Free energy of the Ising model with couplings of both signs on the ruby lattice with two types of bond

The infinite ruby lattice has sites A to F in each cell (x,y). With a bare letter meaning cell 0, the bonds of type 1 are the translates of A–D(−1,0), A–E(0,−1), B–D, B–F(0,−1), C–E and C–F(−1,0); those of type 2 are the translates of A–B, A–C, B–C, D–E, D–F and E–F. Each site has a spin + or −, and δᵢⱼ is 1 for equal spins and 0 otherwise. The Boltzmann weight has a factor (1/2)^δᵢⱼ for each bond of type 1 and (6/5)^δᵢⱼ for each bond of type 2. Up to a shift of the energy's zero, that is H = −ΣJσᵢσⱼ with βJ₁ = −0.347 and βJ₂ = 0.091. Z sums these weights on a box of N sites with free boundaries. Bound p = lim (ln Z)/N, which is −βf per site.

Bounds are rounded outwards (lower ones down, upper ones up). Gaps and percentages come from the printed numbers.

The best product state found is uniform. By Gibbs–Bogoliubov, p is at least any state's entropy plus its mean log weight, here ln 2 + (1/2) ln(1/2) + (1/2) ln(6/5), so p ≥ 0.4377.

Order the sites by y, then x, then letter, and write the weight as a product of one factor W per site, which depends on that site and on a few earlier ones, its shield. Summing over the last site turns its W into a number R(shield), and so on backwards, so each site multiplies Z by between min R and max R. Moving a positive factor from some sites in one W to their translates in another leaves p unchanged, and can make R more even. Each site is numbered 0, and its shield 1, 2, … is the first k of its list, but always includes those before the semicolon, with which it interacts.
A: D(−1,0), E(0,−1); F(−1,0), F(0,−1), E(1,−1), F(1,−1), E(2,−1), E(−1,0), F(2,−1), F(−2,0)
B: A, F(0,−1); F(−1,0), E(1,−1), F(1,−1), E(2,−1), E(−1,0), F(2,−1), F(−2,0), E(3,−1)
C: B, A, F(−1,0); E(1,−1), F(1,−1), E(−1,0), E(2,−1), F(−2,0), F(2,−1), E(−2,0)
D: B; E(1,−1), C, F(1,−1), E(2,−1), F(−1,0), F(2,−1), E(−1,0), E(3,−1), F(−2,0)
E: D, C; F(−1,0), F(1,−1), E(1,−1), E(−1,0), E(2,−1), F(−2,0), F(2,−1), E(−2,0)
F: E, D; F(1,−1), E(1,−1), E(2,−1), F(−1,0), F(2,−1), E(−1,0), E(3,−1), F(−2,0)
Shield states are listed up to reversing all spins.

With nothing moved, only the sites that interact with site 0 matter.
A: W = (1/2)^(δ₀₁ + δ₀₂), so R(++) = 1/4 + 1 = 5/4, R(+−) = 2×1/2 = 1.
B: W = (1/2)^δ₀₂ · (6/5)^δ₀₁, so R(++) = 3/5 + 1 = 8/5, R(+−) = 6/5 + 1/2 = 17/10.
C: W = (1/2)^δ₀₃ · (6/5)^(δ₀₁ + δ₀₂), so R(+++) = 18/25 + 1 = 43/25, R(++−) = 36/25 + 1/2 = 97/50, R(+−+) = R(+−−) = 3/5 + 6/5 = 9/5.
D: W = (1/2)^δ₀₁, and R = 1/2 + 1 = 3/2 always.
E: W = (1/2)^δ₀₂ · (6/5)^δ₀₁, so R(++) = 3/5 + 1 = 8/5, R(+−) = 6/5 + 1/2 = 17/10.
F: W = (6/5)^(δ₀₁ + δ₀₂), so R(++) = 36/25 + 1 = 61/25, R(+−) = 2×6/5 = 12/5.
Hence 1 × 8/5 × 43/25 × 3/2 × 8/5 × 12/5 ≤ e^(6p) ≤ 5/4 × 17/10 × 97/50 × 3/2 × 17/10 × 61/25, and 0.460 ≤ p ≤ 0.541.

At k = 2, move factors from 1,2 of A to 0,2 of D.
A: W = (1/2)^(δ₀₁ + δ₀₂) · (4/5)^δ₁₂, and R = 1/5 + 4/5 = 1 always.
B: W = (1/2)^δ₀₂ · (6/5)^δ₀₁, so R(++) = 3/5 + 1 = 8/5, R(+−) = 6/5 + 1/2 = 17/10.
C: W = (1/2)^δ₀₃ · (6/5)^(δ₀₁ + δ₀₂), so R(+++) = 18/25 + 1 = 43/25, R(++−) = 36/25 + 1/2 = 97/50, R(+−+) = R(+−−) = 3/5 + 6/5 = 9/5.
D: W = (1/2)^δ₀₁ · (5/4)^δ₀₂, so R(++) = 5/8 + 1 = 13/8, R(+−) = 1/2 + 5/4 = 7/4.
E: W = (1/2)^δ₀₂ · (6/5)^δ₀₁, so R(++) = 3/5 + 1 = 8/5, R(+−) = 6/5 + 1/2 = 17/10.
F: W = (6/5)^(δ₀₁ + δ₀₂), so R(++) = 36/25 + 1 = 61/25, R(+−) = 2×6/5 = 12/5.
Hence 1 × 8/5 × 43/25 × 13/8 × 8/5 × 12/5 ≤ e^(6p) ≤ 1 × 17/10 × 97/50 × 7/4 × 17/10 × 61/25, and 0.473 ≤ p ≤ 0.530.

At k = 3, move factors from 1,2 of A to 0,2 of D; 1,3 of A to 2,0 of F; 2,3 of B to 3,0 of F; 2,3 of C to 0,3 of A; 1,3 of C to 0,3 of B; 1,3 of D to 1,0 of C; 1,2 of E to 0,3 of D and 1,2 of F to 0,1 of E.
A: W = (1/2)^(δ₀₁ + δ₀₂) · (4/5)^δ₁₂ · (44/45)^δ₁₃ · (15/16)^δ₀₃, so R(+++) = 11/60 + 176/225 = 869/900, R(++−) = 1/5 + 3/4 = 19/20, R(+−+) = 11/24 + 22/45 = 341/360, R(+−−) = 1/2 + 15/32 = 31/32.
B: W = (1/2)^δ₀₂ · (6/5)^δ₀₁ · (48/49)^δ₂₃ · (14/15)^δ₀₃, so R(+++) = 0.5486 + 0.9796 ≈ 1.528, R(++−) = 0.600 + 0.933 = 1.533, R(+−+) = 1.120 + 0.500 = 1.620, R(+−−) = 1.176 + 0.457 = 1.633.
C: W = (1/2)^δ₀₃ · (6/5)^(δ₀₁ + δ₀₂) · (16/15)^δ₂₃ · (15/14)^δ₁₃ · (52/51)^δ₀₁, so R(+++) = 0.839 + 1.143 = 1.982, R(++−) = 1.468 + 0.500 = 1.968, R(+−+) = 0.655 + 1.286 = 1.941, R(+−−) = 1.305 + 0.640 = 1.945.
D: W = (1/2)^δ₀₁ · (5/4)^δ₀₂ · (51/52)^δ₁₃ · (14/15)^δ₀₃, so R(+++) = 0.572 + 0.981 = 1.553, R(++−) = 0.625 + 0.933 = 1.558, R(+−+) = 0.458 + 1.226 = 1.684, R(+−−) = 0.500 + 1.167 = 1.667.
E: W = (1/2)^δ₀₂ · (6/5)^δ₀₁ · (15/14)^δ₁₂ · (48/47)^δ₀₁, so R(+++) = R(++−) = 216/329 + 15/14 = 1137/658, R(+−+) = R(+−−) = 288/235 + 1/2 = 811/470.
F: W = (6/5)^(δ₀₁ + δ₀₂) · (45/44)^δ₀₂ · (49/48)^δ₀₃ · (47/48)^δ₁₂, so R(+++) = 1.472 + 0.979 = 2.451, R(++−) = 1.442 + 1.000 = 2.442, R(+−+) = 1.225 + 1.227 = 2.452, R(+−−) = 1.200 + 1.253 = 2.453.
Hence, rounding outwards, 341/360 × 1.528 × 1.941 × 1.552 × 811/470 × 2.441 ≤ e^(6p) ≤ 31/32 × 1.633 × 1.982 × 1.684 × 1137/658 × 2.453, and 0.485 ≤ p ≤ 0.519.

Next, arbitrary moved factors are optimized for each side separately, the lower one by a local search. The upper bound is then the Markov entropy decomposition, which replaces the entropy per site by that of a site given its shield. Gaps are relative to Δ = p − 0.4377, the gain over uniformly random states, which is 0.0641 at the midpoint of the best bounds.
k | shield states | p ≥ | p ≤ | gap/Δ | time
1 | 13 | 0.466 | 0.537 | 111% | 0.09 s
2 | 14 | 0.479 | 0.525 | 72% | 0.1 s
3 | 24 | 0.488 | 0.514 | 41% | 0.1 s
4 | 48 | 0.5003 | 0.5034 | 4.8% | 0.1 s
6 | 192 | 0.50167 | 0.50198 | 0.48% | 0.2 s
8 | 768 | 0.501802 | 0.501849 | 0.073% | 1 s
10 | 3,072 | 0.5018214 | 0.5018287 | 0.011% | 19 s

The Bethe approximation, 0.5008, lies 1.6% of Δ below the best lower bound. At k = 6, the upper bound is 0.541 with nothing moved, no better with one-site factors, 0.50202 with pairs, no better with triples and 0.50198 with four-site factors, as with all factors.

The local distribution that attains the k = 10 upper bound has, uncertified, ⟨δᵢⱼ⟩ = 0.330 on type 1 and ⟨δᵢⱼ⟩ = 0.556 on type 2, against 0.500 and 0.500 in the product state. With the weight (6/5)^(δᵢⱼ) changed to w^(δᵢⱼ), w = 120/101 gives p ≤ 0.4963089 and w = 303/250 gives p ≤ 0.5073821. As p is convex in ln w, with slope ⟨δᵢⱼ⟩ on type 2, chords to p ≥ 0.5018214 prove 0.5540 ≤ ⟨δᵢⱼ⟩ ≤ 0.5589, averaged over bonds of type 2.